A particle on a graph of seven sites and nine bonds with three leads

A particle hops with amplitude −1 along the bonds 1–2, 1–3, 2–3, 2–4, 3–4, 4–5, 4–6, 5–7, 6–7, and along semi-infinite chains: one at site 2, one at site 3 and one at site 4. The graph's sites have energies ε, and the chains' sites 0. Is the bottom of the spectrum, E₀, a bound state below the band edge −2?
  (a) ε = (0, −1, 0, −1, 0, −1, 0)
  (b) ε = (0, 0, 0, 0, 0, 0, 0)
  (c) ε = (1, 1, 1, 2, 3, 1, 2)
  (d) ε = (2, 1, 1, 1, 1, 0, 0)

Bounds are rounded outwards (lower ones down, upper ones up). Percentages come from the rounded numbers as printed.

(a) No hopping is positive, so for any positive ψ, H minus the ratios Hψ/ψ is a sum of squares. The least ratio is therefore a lower bound, even if ψ is not normalizable. Let ψ change by a factor x with each step out along a chain, where the ratio is then −x − 1/x. With x = 3/10 and ψ = (13, 27, 21, 30, 10, 14, 7), Hψ on the graph is
  −27 − 21 = −48, −27 − 13 − 21 − 30 − 81/10 = −991/10, −13 − 27 − 30 − 63/10 = −763/10, −30 − 27 − 21 − 10 − 14 − 9 = −111, −30 − 7 = −37, −14 − 30 − 7 = −51, −10 − 14 = −24
The least ratio is −37/10 there and −109/30 outside, so E₀ ≥ −37/10 = −3.7.

For an upper bound, take x = 1/3 and ψ = (4, 8, 6, 9, 3, 4, 2). A chain at site i has the amplitudes ψᵢx, ψᵢx², …, which add ψᵢ²x²/(1 − x²) to the squared norm and −2ψᵢ²x/(1 − x²) to the energy. Over the chains Σψᵢ² = 181, so ⟨H⟩ = [−2(32 + 24 + 48 + 72 + 54 + 27 + 36 + 6 + 8) − 64 − 81 − 16 − 181·(3/4)]/[226 + 181·(1/8)] = −7286/1989 ≤ −3.6631. As that is below −2, the particle binds.

Hence −3.7 ≤ E₀ ≤ −3.6631, a gap of 2.2% of the trial state's binding energy (3.6631 − 2 = 1.6631). Numerically (uncertified) E₀ ≈ −3.6681, so the lower bound has 86% of the slack.

(b) With x = 3/8 and ψ = (17, 26, 26, 28, 12, 12, 8), Hψ is
  −26 − 26 = −52, −17 − 26 − 28 − 39/4 = −323/4, −17 − 26 − 28 − 39/4 = −323/4, −26 − 26 − 12 − 12 − 21/2 = −173/2, −28 − 8 = −36, −28 − 8 = −36, −12 − 12 = −24
The least ratio is −323/104 there and −73/24 outside, so E₀ ≥ −323/104 ≥ −3.1058.

For an upper bound, take x = 1/3 and ψ = (5, 8, 8, 8, 3, 3, 2). Over the chains Σψᵢ² = 192, so ⟨H⟩ = [−2(40 + 40 + 64 + 64 + 64 + 24 + 24 + 6 + 6) − 192·(3/4)]/[239 + 192·(1/8)] = −808/263 ≤ −3.0722. As that is below −2, the particle binds.

Hence −3.1058 ≤ E₀ ≤ −3.0722, a gap of 3.1% of the trial state's binding energy (3.0722 − 2 = 1.0722). Numerically E₀ ≈ −3.0788, so the lower bound has 80% of the slack.

(c) With x = 5/7 and ψ = (12, 18, 18, 13, 3, 5, 2), Hψ is
  12 − 18 − 18 = −24, 18 − 12 − 18 − 13 − 90/7 = −265/7, 18 − 12 − 18 − 13 − 90/7 = −265/7, 26 − 18 − 18 − 3 − 5 − 65/7 = −191/7, 9 − 13 − 2 = −6, 5 − 13 − 2 = −10, 4 − 3 − 5 = −4
The least ratio is −265/126 there and −74/35 outside, so E₀ ≥ −74/35 ≥ −2.1143.

For an upper bound, take x = 3/4 and ψ = (5, 7, 7, 5, 1, 2, 1). Over the chains Σψᵢ² = 123, so ⟨H⟩ = [−2(35 + 35 + 49 + 35 + 35 + 5 + 10 + 1 + 2) + 25 + 49 + 49 + 50 + 3 + 4 + 2 − 123·(24/7)]/[154 + 123·(9/7)] = −4576/2185 ≤ −2.0942. As that is below −2, the particle binds.

Hence −2.1143 ≤ E₀ ≤ −2.0942, a gap of 21% of the trial state's binding energy (2.0942 − 2 = 0.0942). Numerically E₀ ≈ −2.0984, so the lower bound has 79% of the slack.

(d) With x = 7/12 and ψ = (10, 21, 21, 26, 12, 17, 13), Hψ is
  20 − 21 − 21 = −22, 21 − 10 − 21 − 26 − 49/4 = −193/4, 21 − 10 − 21 − 26 − 49/4 = −193/4, 26 − 21 − 21 − 12 − 17 − 91/6 = −361/6, 12 − 26 − 13 = −27, −26 − 13 = −39, −12 − 17 = −29
The least ratio is −361/156 there and −193/84 outside, so E₀ ≥ −361/156 ≥ −2.3142.

For an upper bound, take x = 3/5 and ψ = (2, 4, 4, 5, 2, 3, 2). Over the chains Σψᵢ² = 57, so ⟨H⟩ = [−2(8 + 8 + 16 + 20 + 20 + 10 + 15 + 4 + 6) + 8 + 16 + 16 + 25 + 4 − 57·(15/8)]/[78 + 57·(9/16)] = −4030/1761 ≤ −2.2884. As that is below −2, the particle binds.

Hence −2.3142 ≤ E₀ ≤ −2.2884, a gap of 8.9% of the trial state's binding energy (2.2884 − 2 = 0.2884). Numerically E₀ ≈ −2.2921, so the lower bound has 86% of the slack.